Building a superpotential for a Coulomb potential with core polarization, one function at a time

In the continuum in three dimensions, H = −½∇² + V(r) in atomic units, with V(r) = −1/r − 10/(r² + 4)². Bound the lowest level E with ℓ = 0 and with ℓ = 1 by factorizing H. Errors are relative to the binding energy.

Bounds are rounded outwards (lower ones down, upper ones up). Errors come from the printed numbers, unless stated otherwise.

For ℓ = 0 and any φ(r), let A = d/dr − 1/r + φ. On reduced radial functions H = ½A†A + L, where L = V + ½(φ′ + 2φ/r − φ²), so E ≥ inf L (Barta), as A†A ≥ 0. If the solution of Au = 0 has a finite norm and energy, it gives the upper bound ⟨L⟩. Maximizing inf L is a convex problem. Of 27 candidate terms, each step adds the one that does best and can be rounded and proved in interval arithmetic, with near ties going to the shorter formula. A few of the others, picked by rank, are compared with it, using unrounded and uncertified optima. The tables give each step's bounds, L at a few radii, and the time to round and prove the lower bound. Errors are measured from the middle of the node count's interval.

1. Alone, a constant leaves an error of 12%. Using 1/(5 + r) instead would make it 2.1 times as large, and using e^(−0.2r) instead would make it 2.2 times as large. With φ = 1.2, L = 0.2/r − 0.72 − 10/(4 + r²)² ≥ −0.935, tightest at r ≈ 0.79. Here u = r exp(−1.2r).
2. Adding r/(4 + r²) removes 76% of the error. That gain would be 92% as large with e^(−r), 85% with r e^(−0.25r²) and under 1% with 1/r. With φ = 1 + r/(4 + r²), L = −0.5 + 1.5/(4 + r²) − r/(4 + r²) − 10/(4 + r²)² − 1.5r²/(4 + r²)² ≥ −0.861, tightest at r ≈ 0.95. Here u = r (4 + r²)^(−1/2) exp(−r).
3. Adding r e^(−r) removes 86% of the error. That gain would be 90% as large with r/(1 + r²), 53% with e^(−0.5r) and 35% with 1/r. With φ = 1.02 + 1.38r/(4 + r²) − 0.233r e^(−r), L = 0.02/r − 0.5202 + 2.07/(4 + r²) − 1.4076r/(4 + r²) − 0.3495e^(−r) + 0.35416r e^(−r) − 10/(4 + r²)² − 2.3322r²/(4 + r²)² + 0.32154r²e^(−r)/(4 + r²) − 0.0271445r²e^(−2r) ≥ −0.8406, tightest at r ≈ 0.44 and 1.4.
4. Adding 1/(5 + r) removes 93% of the error. That gain would be 99.5% as large with r/√(25 + r²). With φ = 1.28 + 1.092r/(4 + r²) − 0.155r e^(−r) − 1.3844/(5 + r), φ′ = −1.092(2 + r)(r − 2)/(4 + r²)² + 0.155(r − 1)e^(−r) + 1.3844/(5 + r)² and L ≥ −0.83746, tightest at r ≈ 0.31 and 1.1.
5. Adding e^(−5r) removes 53% of the error. That gain would be 85% as large with r e^(−r²). With φ = 1.26 + 1.118r/(4 + r²) − 0.168r e^(−r) − 1.2681/(5 + r) − 0.00638e^(−5r), φ′ = −1.118(2 + r)(r − 2)/(4 + r²)² + 0.168(r − 1)e^(−r) + 1.2681/(5 + r)² + 0.0319e^(−5r) and L ≥ −0.83734, tightest at r ≈ 0.33, 0.98 and 2.1.

A validated node count gives −0.837231871 < E < −0.837231870.
step | lower | error | upper | error | L(0.1) | L(0.55) | L(1.1) | L(1.9) | L(4) | time
1 | −0.935 | 12% | −0.8337 | 0.42% | 0.658 | −0.897 | −0.907 | −0.787 | −0.695 | 7 ms
2 | −0.861 | 2.8% | −0.83641 | 0.098% | −0.774 | −0.844 | −0.858 | −0.819 | −0.710 | 20 ms
3 | −0.8406 | 0.40% | −0.837185 | 0.0056% | −0.7461 | −0.8399 | −0.8397 | −0.8382 | −0.7874 | 60 ms
4 | −0.83746 | 0.027% | −0.83723173 | 0.000017% | −0.82734 | −0.83714 | −0.83746 | −0.83732 | −0.83401 | 0.1 s
5 | −0.83734 | 0.013% | −0.83723153 | 0.000041% | −0.83628 | −0.83728 | −0.83733 | −0.83730 | −0.83170 | 0.2 s

Refitting without one term multiplies the final unrounded error by 110 (a constant), 450 (r/(4 + r²)), 58 (r e^(−r)), 20 (1/(5 + r)) and 2.1 (e^(−5r)). At step 4 the dual optimum (uncertified), the lowest-energy distribution that these terms can't rule out, puts probabilities 0.169, 0.655 and 0.176 at r ≈ 0.315, 1.08 and 2.48. Its ⟨r⟩ ≈ 1.20 and ⟨V⟩ ≈ −1.58 compare with the true 1.19 and −1.58.

For ℓ = 1, L = V + ½(φ′ + 4φ/r − φ²).

1. Alone, 1/(10 + r) leaves an error of 13%. Using e^(−0.1r) instead would make it 1.3 times as large, and using a constant instead would make it 2.7 times as large. With φ = 10/(10 + r), L = −1/r + 20/(r(10 + r)) − 55/(10 + r)² − 10/(4 + r²)² ≥ −0.208, tightest at r ≈ 2.4. Here u = r² (10 + r)⁻¹⁰.
2. Adding r/√(1 + r²) removes 81% of the error. That gain would be 99% as large with 1/(1 + r). With φ = 5.5/(10 + r) + 0.343r/√(1 + r²), L = −1/r + 0.8575/√(1 + r²) + 11/(r(10 + r)) − 0.0588245r²/(1 + r²) − 1.8865r/((10 + r)√(1 + r²)) − 17.875/(10 + r)² − 0.1715r²/(1 + r²)^(3/2) − 10/(4 + r²)² ≥ −0.189, tightest at r ≈ 1.7 and 5.2. Here u = r² (10 + r)^(−11/2) exp(−0.343√(1 + r²)).
3. Adding r e^(−r²) removes 68% of the error. That gain would be 50% as large with r/(4 + r²). With φ = 5.7/(10 + r) + 0.3173r/√(1 + r²) − 0.096r e^(−r²), φ′ = −5.7/(10 + r)² + 0.3173/(1 + r²)^(3/2) + 0.096(2r² − 1)e^(−r²) and L ≥ −0.1859, tightest at r ≈ 2.2 and 4.7.

A validated node count gives −0.1844125 < E < −0.1844124.
step | lower | error | upper | error | L(0.7) | L(1.9) | L(3.2) | L(5.2) | L(9) | time
1 | −0.208 | 13% | −0.1810 | 1.9% | 0.265 | −0.203 | −0.204 | −0.188 | −0.148 | 10 ms
2 | −0.189 | 2.5% | −0.18430 | 0.061% | −0.0763 | −0.1882 | −0.1848 | −0.1888 | −0.1785 | 50 ms
3 | −0.1859 | 0.81% | −0.184373 | 0.021% | −0.1654 | −0.1853 | −0.1846 | −0.1856 | −0.1728 | 80 ms

At step 3 the dual optimum (uncertified), the lowest-energy distribution that these terms can't rule out, puts probabilities 0.080, 0.363 and 0.557 at r ≈ 1.09, 2.15 and 4.79. Its ⟨r⟩ ≈ 3.54 and ⟨V⟩ ≈ −0.445 compare with the true 3.51 and −0.446.

These factorizations alone put the excitation energy between 0.6513 and 0.6530.